Which orbitals give the best lower bound from a few operators: one C–N π bond and one C–O σ bond of cyanic acid with its O–C bond stretched to 1.45 Å

Cyanic acid (CHNO, SMILES OC#N), with its O–C bond stretched from 1.28 to 1.45 Å. Bond lengths in Å: C–N 1.14. We keep 4 electrons in 4 localized RHF/cc-pVDZ orbitals, and freeze the other 18. Filled in the mean field: 1 = σ(O–C), 2 = π(C–N). Empty: 3 = π*(C–N), 4 = σ*(O–C).

Let a_p and b_p remove an up and a down electron from orbital p, and E_pq = a_p†a_q + b_p†b_q. Then H = Σ h_pq E_pq + ½ Σ (pq|rs) (E_pq E_rs − δ_qr E_ps) is defined by these rounded integrals, with h_pq = h_qp and (pq|rs) = (qp|rs) = (rs|pq). Any others are set to zero. That can drop small repulsion integrals, apart from their mean field, which we add to h. With that and the rounding, this H is only a model of the active space. Energies are in millihartree.
h11 = −2458, h22 = −1740, h33 = −1392, h44 = −1538, h12 = −4, h13 = −7, h14 = 87, h23 = −168, h24 = −4, h34 = −10
(11|11) = 771, (11|22) = 352, (11|33) = 402, (11|44) = 710, (22|22) = 540, (22|33) = 533, (22|44) = 377, (33|33) = 558, (33|44) = 426, (44|44) = 706
(12|12) = 12, (13|13) = 22, (14|14) = 192, (23|23) = 152, (24|24) = 15, (34|34) = 31
(11|13) = 5, (11|14) = 61, (11|23) = 108, (11|24) = 3, (22|14) = −80, (22|23) = −32, (22|34) = −3, (33|14) = −87, (33|23) = −20, (33|34) = −4, (44|13) = 5, (44|14) = 40, (44|23) = 111, (44|24) = 2, (44|34) = −2
(12|13) = 15, (12|14) = 2, (12|23) = −2, (12|24) = −13, (12|34) = −18, (13|14) = 2, (13|24) = −17, (13|34) = −24, (14|23) = −33, (14|34) = 2, (24|34) = 20

E₀ is the lowest energy of this finite-basis H for 4 electrons with total spin 0. ⟨H⟩ is linear in the moments γ_pq = ⟨E_pq⟩ and Γ(pq|rs) = ⟨E_pq E_rs⟩ − δ_qr γ_ps, the spin-free one- and two-electron reduced density matrices (RDMs). As H is real, we can take the state to be real, with γ_pq = γ_qp and Γ(pq|rs) = Γ(rs|pq) = Γ(qp|sr). Minimizing ⟨H⟩ over all values of the moments that meet a chosen set of necessary conditions is a semidefinite program, and gives a lower bound (the variational 2-RDM method, or bootstrap).

Our operators are the excitations E_pq, the triplet excitations M_pq = √6 b_p†a_q, the singlet pairs S_pq = b_q a_p + b_p a_q, the triplet pairs T_pq = √6 a_q a_p, the hole pairs S† and T†, and c_p = √2 a_p and c†. The square roots only clear fractions. Averaging a state over all directions of its spin leaves γ and Γ unchanged, so we always do so, for trial states too. Then γ and Γ determine the averages of our operators' products. Normal ordering gives
⟨E_pq†E_rs⟩ = δ_pr γ_qs + Γ(qp|rs)
⟨M_pq†M_rs⟩ = 3δ_pr γ_qs − Γ(qp|rs) − 2Γ(qs|rp)
⟨S_pq†S_rs⟩ = Γ(pr|qs) + Γ(ps|qr)
For holes, add 2δ_pq w_rs + 2δ_rs w_pq − δ_ps w_rq − δ_rq w_ps to each Γ(pq|rs), where w = δ − γ.

The N-representability conditions that we impose are:
- Sum rules, two for the number of electrons and one for the total spin: Σ γ_pp = 4, Σ_r Γ(pq|rr) = 3γ_pq and Σ_r Γ(pr|rq) = 0.
- Box bounds: 0 ≤ γ_pp ≤ 2, 0 ≤ Γ(pp|qq) ≤ 4, and any other γ is within ±1 and Γ within ±2.
- ⟨A†A⟩ ≥ 0 for each single operator A above.
- The square O†O has ⟨O†O⟩ ≥ 0 for every real combination O of the operators in a chosen basis, so that their moment matrix ⟨A†B⟩ is positive semidefinite. It has a block for each type of operator, and the constant 1 counts as type E. Complete blocks give the P (S, T), Q (S†, T†) and G (E, M) conditions.

This H is small enough to diagonalize, so we do that first. To make a trial state, we take the main kets of the exact lowest state, and optimize and round their amplitudes. This trial state, which we don't normalize, gives an upper bound. In its kets, pq creates the singlet pair a_p†b_q† + a_q†b_p†, and pp creates a_p†b_p†.
ψ = 50|11 22⟩ − 8|11 33⟩ − 5|22 44⟩ − |12 34⟩ + |33 44⟩
Its energy is U ≈ −5747.630, and its correlation energy, counted from its first ket, is 47. The orbitals hold 1.98, 1.95, 0.05 and 0.02 electrons. By the gap we mean U minus the lower bound, and by a gain or loss a rise or fall of the lower bound. We also solve with complete blocks beforehand, and use that bound and E₀ to judge our progress and decide when to stop.

We start with these operators in the basis:
Complete blocks: S, T
The bound is then −5875.5.

A complete block is the same condition in any orbitals, but a few operators are not, and nor are the box bounds. We add up to 14 operators in these orbitals, and then start again in atom-centred orbitals that span the same space. To set that budget, we made a first run in each set of orbitals, not shown here. Each could go past 8 operators while its gap was still large, but had to stop once it had 20 or more. They added 14 and 17 respectively. We took the smallest number, but at least 8. At each step we look for single operators or small groups that would rule out the current minimizer, and shortlist them, mainly by cheap estimates that use ψ. We try each candidate by solving again, and keep the one that raises the bound most per operator. Those that we show or work through are picked afterwards: the winner, and a sample that favours large gains and violations. Choices are made before rounding, and ties or very near ties are broken arbitrarily. Gains, losses and computed bounds follow from the rounded gaps, so a very small gain or loss shows as zero. Moments, matrix entries, weights and other diagnostics are each rounded from unrounded values, so they can disagree in the last digits, or show as zero when small. Numbers are computed in floating point unless they are called proved. Proved bounds are rounded outwards, and the windows between them come from the printed numbers, as do percentages. By the minimizer we mean the optimal moments, taken near their analytic centre if they aren't unique.

The dual solution is a certificate: it writes ⟨H⟩ as the bound plus nonnegative terms, such as weighted squares. A term's slack is its value in ψ, so the slacks add up to the gap and show where the bound, or ψ, falls short. In a tight certificate, an operator's square can therefore have a large weight only if the operator nearly annihilates ψ. A certificate's split into squares isn't unique, so squares that we quote in different places can come from different splits. If a square averages to −v at the minimizer, forcing it up to zero should raise the bound by about kv²/2, where k is its stiffness. A new operator often gains more than that, since it allows other squares too. One extra solve gives the stiffness of every square: 1/k = gᵀ(∇²Φ)⁻¹g, where g is the gradient of that average with respect to the independent moments, and Φ = −μ Σ log det is the interior-point solver's barrier, summed over the blocks and scalar inequalities, at the central path's point with μ = gap/200. These estimates can be a poor guide, so we leave them out of a step's table, or its set of worked examples, if that has an estimate far above the gap.

Step 1. The gap is 127.9. We try 22 candidates, and show 9.
Slack in each block or other part of the certificate, leaving out any that rounds to zero: single operators 6, S 110, T 12.
Terms with most slack, taking at most one from each block: the square of S13 − 0.89 S24 + 0.57 S12 − 0.25 S34 + … with weight 91 has 59.
(a) The minimizer has Γ(11|23) = −0.45 (0.00 in ψ; coefficient 216 in ⟨H⟩, counting every term with this moment), γ22 = 1.87, γ23 = −0.08, γ33 = 0.11, Γ(11|22) = 3.72, Γ(11|33) = 0.15, Γ(12|21) = −1.84, Γ(12|31) = −0.12 and Γ(13|31) = 0.02. For O = M12 − M13,
⟨O†O⟩ = [3γ22 − 2Γ(11|22) − Γ(12|21)] + [3γ33 − 2Γ(11|33) − Γ(13|31)] − 2[3γ23 − 2Γ(11|23) − Γ(12|31)] = 0.01 + 0.01 − 1.56 = −1.54, against 0.06 in ψ.
Adding M12 and M13 would give the enlarged matrix the lowest eigenvalue −0.77, whose eigenvector's square has stiffness 290, which suggests a gain of 86. They gain 44.9.
(b) The minimizer has Γ(12|12) = −1.79 (0.00 in ψ; coefficient 12 in ⟨H⟩) and γ11 = 1.92. For O = M12 − M21,
⟨O†O⟩ = [3γ22 − 2Γ(11|22) − Γ(12|21)] + [3γ11 − 2Γ(11|22) − Γ(12|21)] + 6Γ(12|12) = 0.01 + 0.16 − 10.74 = −10.57, against 0.2 in ψ.
Adding M12 and M21 would give eigenvalue −5.3 and stiffness 8.4, so we expect 118. They gain 16.6.
(c) The minimizer has Γ(22|23) = 0.21 (0.00 in ψ; coefficient −64 in ⟨H⟩), Γ(22|22) = 1.75 (1.95 in ψ), Γ(22|33) = 0.02 and Γ(23|32) = 0.02. For O = S22† − S23†,
⟨O†O⟩ = [4 − 4γ22 + 2Γ(22|22)] + [2 − γ22 − γ33 + Γ(22|33) + Γ(23|32)] − 2[2Γ(22|23) − 2γ23] = 0.02 + 0.06 − 1.16 = −1.08, against 0.10 in ψ.
Adding S22† and S23† would give eigenvalue −0.53 and stiffness 380, so we expect 53. They gain 39.0.
Gains from other candidates: E12 and E13 → 12.4; E12 and E21 → 15.9; M24 and M42 → 4.8; S11† and S14† → 36.7; S11† and S22† → 16.6; S14† and S22† → 9.3.
We keep M12 and M13. Since M12 puts an electron into the nearly full σ(O–C), it nearly annihilates ψ, and its square averages to only 0.058 there. The new certificate has M12 in the square of M12 − 0.51 M13, with weight 84, and its cross terms with M12 supply 172 of the coefficient 216 of Γ(11|23) in ⟨H⟩.

Step 2. The gap is 83.0. We try 22 candidates, and show 8.
Terms with most slack: the square of S14 + 0.88 S44 + 0.38 S11 + 0.28 S33 + … with weight 77 has 30; the square of T34 + 0.45 T24 + 0.27 T13 − 0.19 T14 + … with weight 47 has 8.
(a) The minimizer has Γ(11|14) = −0.21 (0.00 in ψ; coefficient 122 in ⟨H⟩), γ14 = 0.07 (0.00 in ψ; coefficient 174 in ⟨H⟩), γ11 = 1.94, γ44 = 0.10, Γ(11|11) = 1.92, Γ(11|44) = 0.09 and Γ(14|41) = −0.04. For O = S14† + 0.9 S11†,
⟨O†O⟩ = [2 − γ11 − γ44 + Γ(11|44) + Γ(14|41)] + 0.81[4 − 4γ11 + 2Γ(11|11)] + 1.8[2Γ(11|14) − 2γ14] = 0.01 + 0.06 − 1.01 = −0.94, against 0.033 in ψ.
Adding S11† and S14† would give eigenvalue −0.52 and stiffness 310, so we expect 42. They gain 36.9.
(b) The minimizer has Γ(11|12) = −0.98 (0.00 in ψ; coefficient 0 in ⟨H⟩), γ12 = −0.02, γ22 = 1.91, Γ(11|22) = 3.78 and Γ(12|21) = −1.87. For O = M11 − M12,
⟨O†O⟩ = [3γ11 − 3Γ(11|11)] + [3γ22 − 2Γ(11|22) − Γ(12|21)] − 2[3γ12 − 3Γ(11|12)] = 0.06 + 0.04 − 5.76 = −5.66, against 0.06 in ψ.
Adding M11 would give eigenvalue −2.9 and stiffness 1.2, so we expect 5.0. It gains 2.7. The new minimizer satisfies this square mainly by moving Γ(11|12) from −0.98 to −0.01.
(c) The minimizer has Γ(12|12) = −1.87 (0.00 in ψ; coefficient 12 in ⟨H⟩). For O = E12 + E21,
⟨O†O⟩ = [γ22 + Γ(12|21)] + [γ11 + Γ(12|21)] + 2Γ(12|12) = 0.04 + 0.07 − 3.74 = −3.63, against 0.07 in ψ.
Adding E12 and E21 would give eigenvalue −1.8 and stiffness 75, so we expect 122, except that a gain can't exceed the gap. They gain 15.6.
Gains from other candidates: M14 → 1.4; M21 → 16.9; M22 → 2.6; M41 → 2.4; S12† and S24† → 32.7.
We keep S11† and S14†. Since S11† puts an electron into the nearly full σ(O–C), it nearly annihilates ψ, and its square averages to only 0.040 there. The new certificate has S11† in the square of S14† + 0.31 S11†, with weight 190.

In tables, O combines the new operators, and perhaps some already in the basis, so that its square has a negative average at the minimizer.

Step 3. The gap is 46.1. We try 27 candidates, and show 7.
Slack by part: single operators 0.6, M 5.5, S 29.4, S† 0.9, T 9.7.
Terms with most slack: the square of S44 + 0.36 S33 + 0.31 S11 + 0.24 S23 + … with weight 79 has 20; the square of T34 + 0.41 T24 − 0.15 T14 + 0.14 T12 + … with weight 58 has 7; the square of M12 − 0.53 M13 with weight 93 has 5.
The off-diagonal moments that lower the minimizer's energy most, relative to ψ, are Γ(14|23) = 0.57 (0.04 in ψ; coefficient −66 in ⟨H⟩), Γ(12|12) = −1.95 (0.00 in ψ; coefficient 12 in ⟨H⟩) and Γ(14|14) = −0.32 (−0.20 in ψ; coefficient 192 in ⟨H⟩).
add | O | ⟨O†O⟩ | in ψ | gain
E12, E21 | E12 + E21 | −3.9 | 0.07 | 13.4
M11 | M11 − M12 | −2.0 | 0.06 | 0.2
M21 | M12 − M21 | −12 | 0.2 | 13.8
M23 | M12 + 0.8 M23 | −0.30 | 0.16 | 0.6
M24 | M12 + 0.8 M24 | −0.28 | 0.061 | 1.3
S12† | S11† + S12† | −1.3 | 0.04 | 0.4
S22† | S11† + S22† | −7.6 | 0.14 | 13.7
We keep M21, which moves an electron from σ(O–C) to π(C–N) and flips its spin. The new certificate has M21 in the square of M21 − 0.53 M13 − 0.21 M12, with weight 5.6, and its cross terms with M21 supply 7.0 of the coefficient 12 of Γ(12|12) in ⟨H⟩.

Step 4. The gap is 32.3. We try 26 candidates, and show 8.
Slack by part: single operators 0.7, M 6.0, S 14.7, S† 0.8, T 10.1.
Terms with most slack: the square of T34 + 0.51 T24 + 0.16 T12 − 0.12 T14 + … with weight 50 has 8; the square of S44 + 0.27 S14 + 0.24 S33 + 0.19 S11 + … with weight 241 has 7; the square of M12 − 0.55 M13 + … with weight 87 has 5.
(a) The minimizer has Γ(11|12) = −0.32 (0.00 in ψ; coefficient 0 in ⟨H⟩), γ11 = 1.94, γ12 = 0.00, γ22 = 1.94, Γ(11|11) = 1.94, Γ(11|22) = 3.85 and Γ(12|21) = −1.93. For O = M11 − M12,
⟨O†O⟩ = [3γ11 − 3Γ(11|11)] + [3γ22 − 2Γ(11|22) − Γ(12|21)] − 2[3γ12 − 3Γ(11|12)] = 0.00 + 0.05 − 1.92 = −1.87, against 0.06 in ψ.
Adding M11 would give eigenvalue −1.3 and stiffness 0.13, so we expect 0.1. It gains 0.1. The new minimizer satisfies this square mainly by moving Γ(11|12) from −0.32 to −0.01.
(b) The minimizer has Γ(14|23) = 0.58 (0.04 in ψ; coefficient −66 in ⟨H⟩) and γ23 = 0.021 (0.000 in ψ; coefficient −336 in ⟨H⟩). For A = M13, B = M12 and C = M42,
⟨A†A⟩ = 3γ33 − 2Γ(11|33) − Γ(13|31) = 0.137
⟨A†B⟩ = 3γ23 − 2Γ(11|23) − Γ(12|31) = 0.077, ⟨B†B⟩ = 3γ22 − 2Γ(11|22) − Γ(12|21) = 0.04
⟨A†C⟩ = −Γ(13|24) − 2Γ(14|23) = −0.84, ⟨B†C⟩ = −Γ(12|24) − 2Γ(14|22) = 0.00, ⟨C†C⟩ = 3γ22 − 2Γ(22|44) − Γ(24|42) = 5.78
So O = A − 0.8B + 0.1C has ⟨O†O⟩ = −0.071, against 0.076 in ψ.
Adding M42 would give eigenvalue −0.050 and stiffness 750, so we expect 0.9. It gains 2.0.
Gains from other candidates: E14 and E21 → 0.2; E14 and E32 → 2.5; M22 → 0.6; M34 → 1.0; S22† → 0.9; S44† → 0.9.
We keep M42, which moves an electron from π(C–N) to σ*(O–C) and flips its spin.

Step 5. The gap is 30.3. We try 24 candidates, and show 9.
(a) The minimizer has Γ(11|12) = −0.69 (0.00 in ψ; coefficient 0 in ⟨H⟩), γ11 = 1.94, Γ(11|11) = 1.93, Γ(11|22) = 3.85 and Γ(12|21) = −1.91. For O = M11 − M21,
⟨O†O⟩ = [3γ11 − 3Γ(11|11)] + [3γ11 − 2Γ(11|22) − Γ(12|21)] + 6Γ(11|12) = 0.03 + 0.03 − 4.14 = −4.08, against 0.15 in ψ.
Adding M11 would give eigenvalue −2.9 and stiffness 0.17, so we expect 0.7. It gains 0.4.
(b) The minimizer has γ14 = 0.06 (0.00 in ψ; coefficient 174 in ⟨H⟩) and Γ(14|14) = −0.33 (−0.20 in ψ; coefficient 192 in ⟨H⟩). For A = S11†, B = S14† and C = S44†,
⟨A†A⟩ = 4 − 4γ11 + 2Γ(11|11) = 0.08
⟨A†B⟩ = −2γ14 + 2Γ(11|14) = −0.029, ⟨B†B⟩ = 2 − γ11 − γ44 + Γ(11|44) + Γ(14|41) = 0.01
⟨A†C⟩ = 2Γ(14|14) = −0.67, ⟨B†C⟩ = −2γ14 + 2Γ(14|44) = −0.14, ⟨C†C⟩ = 4 − 4γ44 + 2Γ(44|44) = 3.88
So O = A + 0.7B + 0.2C has ⟨O†O⟩ = −0.11, against 0.039 in ψ.
Adding S44† would give eigenvalue −0.068 and stiffness 1500, so we expect 3.5. It gains 4.4.
Gains from other candidates: E14 and E32 → 1.1; M14 → 0.6; M22 → 0.9; M24 → 1.4; M43 → 0.5; S12† → 0.6; S13† → 0.2.
We keep S44†, which puts a singlet pair into σ*(O–C). To see why S11† and S44† go together, note that S11†|22 44⟩ = S44†|11 22⟩. These kets have amplitudes −5 and 50 in ψ, so they cancel in S11† + 0.1 S44†. Its square averages to 0.00006 in ψ, against 0.040 for S11† alone. The new certificate has S44† in the square of S11† + 0.61 S14† + 0.15 S44†, with weight 108, and its cross terms with S44† supply 67 of the coefficient 192 of Γ(14|14) in ⟨H⟩.

Step 6. The gap is 25.88. We try 24 candidates, and show 8.
(a) The minimizer has Γ(14|23) = 0.50 (0.04 in ψ; coefficient −66 in ⟨H⟩). For A = E14, B = E23, C = E32 and D = E41,
⟨A†A⟩ = γ44 + Γ(14|41) = 0.05
⟨A†B⟩ = Γ(14|32) = 0.03, ⟨B†B⟩ = γ33 + Γ(23|32) = 0.07
⟨A†C⟩ = Γ(14|23) = 0.50, ⟨B†C⟩ = Γ(23|23) = −0.35, ⟨C†C⟩ = γ22 + Γ(23|32) = 1.94
⟨A†D⟩ = Γ(14|14) = −0.30, ⟨B†D⟩ = Γ(14|23) = 0.50, ⟨C†D⟩ = Γ(14|32) = 0.03, ⟨D†D⟩ = γ11 + Γ(14|41) = 1.95
So O = A − B − 0.4C + 0.4D has ⟨O†O⟩ = −0.65, against 0.25 in ψ.
Adding E14, E23, E32 and E41 would give eigenvalue −0.28 and stiffness 270, so we expect 11. They gain 9.49.
(b) The minimizer has Γ(12|22) = 0.53 (0.00 in ψ; coefficient 0 in ⟨H⟩), γ22 = 1.94, Γ(11|22) = 3.85, Γ(12|21) = −1.92 and Γ(22|22) = 1.93. For O = M12 + M22,
⟨O†O⟩ = [3γ22 − 2Γ(11|22) − Γ(12|21)] + [3γ22 − 3Γ(22|22)] − 6Γ(12|22) = 0.04 + 0.03 − 3.18 = −3.11, against 0.06 in ψ.
Adding M22 would give eigenvalue −2.2 and stiffness 0.11, so we expect 0.27. It gains 0.90.
(c) The minimizer has Γ(11|12) = −0.53 (0.00 in ψ; coefficient 0 in ⟨H⟩), γ11 = 1.95, γ12 = 0.00 and Γ(11|11) = 1.95. For O = S11† + S12†,
⟨O†O⟩ = [4 − 4γ11 + 2Γ(11|11)] + [2 − γ11 − γ22 + Γ(11|22) + Γ(12|21)] + 2[2Γ(11|12) − 2γ12] = 0.10 + 0.04 − 2.12 = −1.98, against 0.04 in ψ.
Adding S12† would give eigenvalue −1.0 and stiffness 0.52, so we expect 0.26. It gains 0.49. The new minimizer satisfies this square mainly by moving Γ(11|12) from −0.53 to 0.00.
Gains from other candidates: E14 and E32 → 1.27; M11 → 0.57; M33 → 0.13; M43 → 0.83; S23† → 0.54.
We keep E14, E23, E32 and E41. Note that E14|22 44⟩ = E41|11 22⟩. These kets have amplitudes −5 and 50 in ψ, so they cancel in E14 + 0.1 E41. Its square averages to 0.00081 in ψ, against 0.021 for E14 alone. The new certificate has E41 in the square of E14 + 0.15 E41 − 0.14 E23 − 0.07 E32, with weight 159, and its cross terms with E41 supply 48 of the coefficient 192 of Γ(14|14) in ⟨H⟩.

Steps 7 to 9, showing only what we keep:
step | gap | add | O | ⟨O†O⟩ | in ψ | gain
7 | 16.39 | S22† | S14† − 0.7 S22† | −0.14 | 0.050 | 1.18
8 | 15.21 | S23† | S23† − 0.6 S22† | −0.061 | 0.037 | 2.07
9 | 13.14 | S33† | S22† − 0.9 S23† + 0.2 S33† | −0.12 | 0.007 | 4.96

With 14 operators added, the bound is −5755.81 and the gap is 8.18.

The sum-of-squares certificate for the conditions that we chose, rounded to rational numbers and verified in exact arithmetic, proves E₀ ≥ −5755.82. These are some of its main squares:
weight | operator | slack
316 | E14 + 0.12 E41 − 0.04 E23 − 0.04 E32 | 0.3
144 | S44 + 0.41 S14 + 0.12 S11 + 0.07 S23 + … | 0.4
82 | S22† − 0.78 S23† + 0.16 S33† − 0.11 S14† + … | 0.1
Note that S44|22 44⟩ = S11|11 22⟩. These kets have amplitudes −5 and 50 in ψ, so they cancel in S44 + 0.1 S11. Its square averages to 0.00006 in ψ, against 0.040 for S44 alone.

With the trial state, we have proved −5755.82 ≤ E₀ ≤ −5747.62, a window of 8.20, or 17% of ψ's correlation energy. Our earlier diagonalization gave E₀ ≈ −5747.93, so the lower bound is off by 7.89 and the upper by 0.31.

Now take atom-centred orbitals. In terms of the first set of orbitals χ, they are:
1 = sp(O→C) ≈ 0.76χ1 + 0.65χ4
2 = sp(C→O) ≈ 0.65χ1 − 0.76χ4
3 = p(C) ≈ 0.69χ2 + 0.73χ3
4 = p(N) ≈ 0.73χ2 − 0.69χ3
The integrals are rounded afresh, so E₀ may change a little:
h11 = −1987, h22 = −2009, h33 = −1725, h44 = −1409, h12 = −469, h13 = −6, h14 = −6, h23 = 7, h24 = −13, h34 = −185
(11|11) = 1020, (11|22) = 534, (11|33) = 382, (11|44) = 227, (22|22) = 809, (22|33) = 618, (22|44) = 330, (33|33) = 642, (33|44) = 388, (44|44) = 744
(12|12) = 16, (23|23) = 75, (24|24) = 3, (34|34) = 8
(11|12) = −10, (11|14) = 4, (11|23) = 3, (11|34) = −17, (22|12) = 27, (22|23) = 2, (22|34) = −19, (33|12) = 5, (33|23) = 3, (33|34) = −4, (44|12) = −2, (44|23) = 2, (44|34) = −8
(23|24) = −11

As before, we first diagonalize H, solve with complete blocks, and make a trial state:
ψ = 50|12 34⟩ + 48|11 34⟩ + 37|12 44⟩ + 35|11 44⟩ + 34|11 33⟩ + 32|12 33⟩ + 32|22 34⟩ + 26|22 44⟩ + 20|22 33⟩ + 3|14 23⟩ − |13 44⟩ + |14 33⟩ − |33 44⟩
Its energy is U ≈ −5747.873, and its correlation energy, counted from the determinant of its most occupied natural orbitals, is 47. The orbitals hold 1.16, 0.84, 0.96 and 1.04 electrons.

With the same starting basis, the bound is −6202.

Step 1. The gap is 454. We try 22 candidates, and show 12.
Terms with most slack: the square of S44 + 0.25 S34 − 0.16 S23 + 0.14 S24 + … with weight 70 has 107; the square of S34† with weight 74 has 98; the square of S11† with weight 101 has 52.
(a) The minimizer has Γ(34|44) = 0.00 (0.50 in ψ; coefficient −16 in ⟨H⟩), Γ(44|44) = 0.00 (0.38 in ψ), Γ(33|44) = 0.00 (0.66 in ψ), γ33 = 1.00, γ34 = 1.00, γ44 = 1.00 and Γ(34|43) = 0.00. For O = S34† + S44†,
⟨O†O⟩ = [2 − γ33 − γ44 + Γ(33|44) + Γ(34|43)] + [4 − 4γ44 + 2Γ(44|44)] + 2[2Γ(34|44) − 2γ34] = 0.00 + 0.00 − 4.00 = −4.00, against 0.15 in ψ.
Adding S34† and S44† would give eigenvalue −2.0 and stiffness 500, so we expect 1000, except that a gain can't exceed the gap. They gain 326.
(b) The minimizer has Γ(12|44) = 1.50 (1.01 in ψ; coefficient −4 in ⟨H⟩) and Γ(22|44) = 1.50 (0.89 in ψ). For A = M14 and B = M24,
⟨A†A⟩ = 3γ44 − 2Γ(11|44) − Γ(14|41) = 0.00
⟨A†B⟩ = −2Γ(12|44) − Γ(14|42) = −3.00, ⟨B†B⟩ = 3γ44 − 2Γ(22|44) − Γ(24|42) = 0.00
So O = A + B has ⟨O†O⟩ = −6.0, against 0.09 in ψ.
Adding M14 and M24 would give eigenvalue −3.0 and stiffness 220, so we expect 990, except that a gain can't exceed the gap. They gain 357.
Gains from other candidates: E12 and E44 → 161; M13, M14 and M23 → 292; M13, M14 and M24 → 373; M13 and M23 → 195; M31, M32 and M41 → 297; M31 and M41 → 294; M31, M41 and M42 → 321; M31 and M42 → 254; M32 and M41 → 244; S11† and S12† → 341.
We keep M14 and M24. The operator M24 + 1.2 M14 puts an electron into the bonding combination of sp(C→O) and sp(O→C), φ2 + 1.2φ1 (where φ_p is orbital p), which already holds 1.98 electrons. So its square averages to only 0.085 in ψ, against 1.8 for M24 alone. The new certificate has M24 in the square of M14 + 0.91 M24, with weight 78.

Step 2. The gap is 96.8. We try 22 candidates, and show 9.
(a) The minimizer has Γ(23|24) = −0.45 (0.00 in ψ; coefficient −22 in ⟨H⟩) and Γ(13|24) = −0.56 (0.00 in ψ; coefficient 0 in ⟨H⟩). For A = M14, B = M32 and C = M24,
⟨A†A⟩ = 3γ44 − 2Γ(11|44) − Γ(14|41) = 1.24
⟨A†B⟩ = −2Γ(13|24) − Γ(14|23) = 1.73, ⟨B†B⟩ = 3γ22 − 2Γ(22|33) − Γ(23|32) = 1.40
⟨A†C⟩ = −2Γ(12|44) − Γ(14|42) = −1.36, ⟨B†C⟩ = −3Γ(23|24) = 1.34, ⟨C†C⟩ = 3γ44 − 2Γ(22|44) − Γ(24|42) = 1.50
So O = A − B + 0.9C has ⟨O†O⟩ = −4.5, against 1.5 in ψ.
Adding M32 would give eigenvalue −1.6 and stiffness 28, so we expect 36. It gains 8.3.
(b) The minimizer has Γ(11|11) = 0.30 (0.57 in ψ), Γ(11|12) = 0.41 (0.58 in ψ; coefficient −20 in ⟨H⟩), γ11 = 1.15, γ12 = 0.95, γ22 = 0.86, Γ(11|22) = 0.58 and Γ(12|21) = 0.54. For O = S11† + 0.6 S12†,
⟨O†O⟩ = [4 − 4γ11 + 2Γ(11|11)] + 0.36[2 − γ11 − γ22 + Γ(11|22) + Γ(12|21)] + 1.2[2Γ(11|12) − 2γ12] = 0.00 + 0.40 − 1.30 = −0.90, against 0.005 in ψ.
Adding S11† and S12† would give eigenvalue −0.66 and stiffness 340, so we expect 74. They gain 50.2.
Gains from other candidates: M12 → 4.4; M31 → 8.3; M31 and M41 → 35.6; M31 and M42 → 14.7; M33 → 4.2; S11† and S22† → 29.5; S11†, S33† and S34† → 24.7.
We keep S11† and S12†. The operator S12† + 1.2 S11† puts an electron into the bonding combination of sp(C→O) and sp(O→C), φ2 + 1.2φ1, which already holds 1.98 electrons. So its square averages to only 0.050 in ψ, against 1.2 for S12† alone. The new certificate has S12† in the square of S11† + 0.57 S12†, with weight 87, and its cross terms with S12† supply −199 of the coefficient −938 of γ12 in ⟨H⟩.

Step 3. The gap is 46.6. We try 28 candidates, and show 8.
Slack by part: M 3.8, S 33.3, S† 1.0, T 8.5.
Terms with most slack: the square of S33 + 0.97 S22 − 0.91 S12 + 0.88 S11 + … with weight 21 has 16; the square of T23 − 0.72 T13 − 0.19 T34 + 0.18 T14 + … with weight 40 has 5; the square of M24 + 0.99 M14 with weight 42 has 3.8.
(a) The minimizer has Γ(14|24) = −0.44 (0.00 in ψ; coefficient 0 in ⟨H⟩) and Γ(14|14) = −0.38 (0.00 in ψ; coefficient 0 in ⟨H⟩). For A = M14, B = M24 and C = M41,
⟨A†A⟩ = 3γ44 − 2Γ(11|44) − Γ(14|41) = 1.56
⟨A†B⟩ = −2Γ(12|44) − Γ(14|42) = −1.54, ⟨B†B⟩ = 3γ44 − 2Γ(22|44) − Γ(24|42) = 1.52
⟨A†C⟩ = −3Γ(14|14) = 1.15, ⟨B†C⟩ = −3Γ(14|24) = 1.32, ⟨C†C⟩ = 3γ11 − 2Γ(11|44) − Γ(14|41) = 1.90
So O = A + B − 0.8C has ⟨O†O⟩ = −2.7, against 1.2 in ψ.
Adding M41 would give eigenvalue −1.0 and stiffness 48, so we expect 24. It gains 9.1.
(b) The minimizer has Γ(13|24) = −0.70 (0.00 in ψ; coefficient 0 in ⟨H⟩), Γ(14|23) = −0.70 (0.00 in ψ; coefficient 0 in ⟨H⟩), γ22 = 0.86, γ44 = 1.03, Γ(11|44) = 0.97, Γ(14|41) = −0.41, Γ(22|33) = 0.57 and Γ(23|32) = −0.29. For O = M14 − M32,
⟨O†O⟩ = [3γ44 − 2Γ(11|44) − Γ(14|41)] + [3γ22 − 2Γ(22|33) − Γ(23|32)] + 2[2Γ(13|24) + Γ(14|23)] = 1.56 + 1.73 − 4.20 = −0.91, against 2.8 in ψ.
Adding M32 would give eigenvalue −1.7 and stiffness 55, so we expect 79, except that a gain can't exceed the gap. It gains 9.6.
(c) The minimizer has Γ(13|13) = −0.39 (0.00 in ψ; coefficient 0 in ⟨H⟩) and Γ(13|23) = −0.45 (0.00 in ψ; coefficient 0 in ⟨H⟩). For A = S11†, B = S33† and C = S12†,
⟨A†A⟩ = 4 − 4γ11 + 2Γ(11|11) = 0.43
⟨A†B⟩ = 2Γ(13|13) = −0.79, ⟨B†B⟩ = 4 − 4γ33 + 2Γ(33|33) = 0.75
⟨A†C⟩ = −2γ12 + 2Γ(11|12) = −0.75, ⟨B†C⟩ = 2Γ(13|23) = −0.91, ⟨C†C⟩ = 2 − γ11 − γ22 + Γ(11|22) + Γ(12|21) = 1.33
So O = A + 0.9B + 0.7C has ⟨O†O⟩ = −1.9, against 0.60 in ψ.
Adding S33† would give eigenvalue −0.84 and stiffness 95, so we expect 34. It gains 10.1.
Gains from other candidates: M31 → 9.4; M42 → 9.5; M43 → 0.9; S13† → 0.9; S44† → 9.2.
We keep S33†, which puts a singlet pair into p(C).

Step 4. The gap is 36.5. We try 28 candidates, and show 9.
(a) The minimizer has Γ(13|44) = 0.35 (−0.01 in ψ; coefficient 0 in ⟨H⟩) and Γ(13|34) = 0.33 (−0.01 in ψ; coefficient 0 in ⟨H⟩). For A = S14†, B = S13† and C = S34†,
⟨A†A⟩ = 2 − γ11 − γ44 + Γ(11|44) + Γ(14|41) = 0.35
⟨A†B⟩ = −γ34 + Γ(11|34) + Γ(13|41) = −0.36, ⟨B†B⟩ = 2 − γ11 − γ33 + Γ(11|33) + Γ(13|31) = 0.46
⟨A†C⟩ = −γ13 + Γ(13|44) + Γ(14|43) = 0.65, ⟨B†C⟩ = −γ14 + Γ(13|34) + Γ(14|33) = 0.63, ⟨C†C⟩ = 2 − γ33 − γ44 + Γ(33|44) + Γ(34|43) = 1.49
So O = A + 0.9B − 0.6C has ⟨O†O⟩ = −0.85, against 0.52 in ψ.
Adding S13†, S14† and S34† would give eigenvalue −1.4 and stiffness 1.9, so we expect 1.9. They gain 1.0, and separately they gain 1.0, 1.0 and 0.0.
(b) The minimizer has Γ(12|14) = −0.25 (0.00 in ψ; coefficient 0 in ⟨H⟩) and Γ(11|14) = −0.25 (0.01 in ψ; coefficient 8 in ⟨H⟩). For A = M21, B = M24, C = M11 and D = M14,
⟨A†A⟩ = 3γ11 − 2Γ(11|22) − Γ(12|21) = 1.48
⟨A†B⟩ = 3γ14 − Γ(12|24) − 2Γ(14|22) = 0.83, ⟨B†B⟩ = 3γ44 − 2Γ(22|44) − Γ(24|42) = 1.55
⟨A†C⟩ = −3Γ(11|12) = −1.74, ⟨B†C⟩ = −Γ(11|24) − 2Γ(12|41) = 0.85, ⟨C†C⟩ = 3γ11 − 3Γ(11|11) = 1.92
⟨A†D⟩ = −3Γ(12|14) = 0.74, ⟨B†D⟩ = −2Γ(12|44) − Γ(14|42) = −1.58, ⟨C†D⟩ = 3γ14 − 3Γ(11|14) = 0.76, ⟨D†D⟩ = 3γ44 − 2Γ(11|44) − Γ(14|41) = 1.62
So O = A − B + 0.9C − 0.9D has ⟨O†O⟩ = −5.8, against 0.15 in ψ.
Adding M11 and M21 would give eigenvalue −1.6 and stiffness 1.6, so we expect 2.0. They gain 3.9, and separately they gain 1.0 and 0.9.
Gains from other candidates: E11, E13 and E23 → 2.7; M12 → 0.9; M33 → 0.9; M34 → 0.9; M34 and M44 → 0.9; M43 → 1.0; S14† → 1.0.
We keep M11 and M21. The operator M11 + 0.8 M21 puts an electron into the bonding combination of sp(O→C) and sp(C→O), φ1 + 0.8φ2, which already holds 1.98 electrons. So its square averages to only 0.081 in ψ, against 1.8 for M11 alone. The new certificate has M11 in the square of M21 + 0.91 M11 − 0.03 M14 + …, with weight 39, and its cross terms with M11 supply 5.6 of the coefficient 8 of Γ(11|14) in ⟨H⟩.

Step 5. The gap is 32.6. We try 26 candidates, and show 10.
Off the diagonal, the energy is lowered most by Γ(23|23) = −0.033 (−0.002 in ψ; coefficient 75 in ⟨H⟩) and Γ(12|22) = 0.362 (0.387 in ψ; coefficient 54 in ⟨H⟩).
add | lowest eigenvector of the enlarged matrix | eigenvalue −v | eigenvector's square in ψ | k | kv²/2 | gain
E11, E12, E33 | 0.8 E11 − 0.5 E12 − 0.5 E33 | −0.10 | 0.086 | 940 | 4.7 | 2.9
E41, E42 | 0.9 E42 − 0.5 E41 | −0.012 | 0.045 | 8300 | 0.6 | 0.6
M22 | 0.6 M22 − 0.6 M21 + 0.3 M24 + 0.3 M14 + … | −0.046 | 0.020 | 560 | 0.6 | 1.0
M31 | 0.6 M24 + 0.6 M14 − 0.3 M21 + 0.1 M31 + … | −0.015 | 0.054 | 370 | <0.1 | 0.2
M34 | 0.7 M24 + 0.7 M14 + 0.1 M21 − 0.06 M34 + … | −0.0039 | 0.061 | 2500 | <0.1 | 0.1
M41 | 0.6 M24 + 0.6 M14 + 0.4 M21 + 0.05 M41 + … | −0.0044 | 0.053 | 2200 | <0.1 | 0.1
M43, M44 | 0.8 M43 − 0.4 M44 + 0.3 M21 + 0.2 M11 + … | −0.13 | 0.034 | 420 | 3.5 | 6.1
S14† | 0.9 S11† + 0.5 S12† + 0.1 S14† + … | −0.0058 | 0.012 | 3800 | 0.1 | 0.2
S34† | 0.7 S33† + 0.5 S34† − 0.4 S11† − 0.3 S12† | −0.070 | 0.0046 | 66 | 0.2 | 0.3
S34†, S44† | 0.7 S44† + 0.5 S34† − 0.4 S11† − 0.3 S12† + … | −0.16 | 0.011 | 28 | 0.4 | 7.8
We keep S34† and S44†. The operator S34† + S33† puts an electron into the bonding combination of p(N) and p(C), φ4 + φ3, which already holds 1.94 electrons. So its square averages to only 0.077 in ψ, against 1.3 for S34† alone. The new certificate has S34† in the square of S44† + 0.86 S34† + 0.28 S33† + …, with weight 82, and its cross terms with S34† supply −357 of the coefficient −370 of γ34 in ⟨H⟩.

Steps 6 to 8, showing only what we keep:
step | gap | add | O | ⟨O†O⟩ | in ψ | gain
6 | 24.84 | E11, E12, E33 | E11 − 0.6 E12 − 0.6 E33 | −0.21 | 0.16 | 9.77
7 | 15.07 | E34 | E11 − 0.9 E33 − 0.7 E12 + 0.4 E34 | −0.041 | 0.076 | 1.74
8 | 13.33 | S22† | S44† + 0.8 S22† + 0.7 S12† + 0.7 S34† | −0.36 | 0.015 | 1.50

With 14 operators added, the bound is −5759.70 and the gap is 11.83.

The sum-of-squares certificate for the conditions that we chose, rounded to rational numbers and verified in exact arithmetic, proves E₀ ≥ −5759.71. These are some of its main squares:
weight | operator | slack
213 | S11† + 0.58 S12† − 0.05 S22† + 0.05 S44† + … | 0.5
89 | S44 − 0.84 S34 + 0.13 S22 − 0.12 S11 + … | 0.1
85 | M21 + 0.94 M11 + … | 1.0

With the trial state, we have proved −5759.71 ≤ E₀ ≤ −5747.87, a window of 11.84, or 25% of ψ's correlation energy. Our earlier diagonalization gave E₀ ≈ −5748.17, so the lower bound is off by 11.54 and the upper by 0.30.

Each set of orbitals has its own trial state, and complete blocks would leave them gaps of 2.133 and 2.104. So to compare them, we give how far each gap is above that:
operators added, at most | localized orbitals | atom-centred orbitals
0 | 125.8 | 452
3 | 80.9 | 94.7
6 | 28.2 | 34.4
8 | 23.75 | 30.5
11 | 14.26 | 22.74
14 | 6.05 | 9.73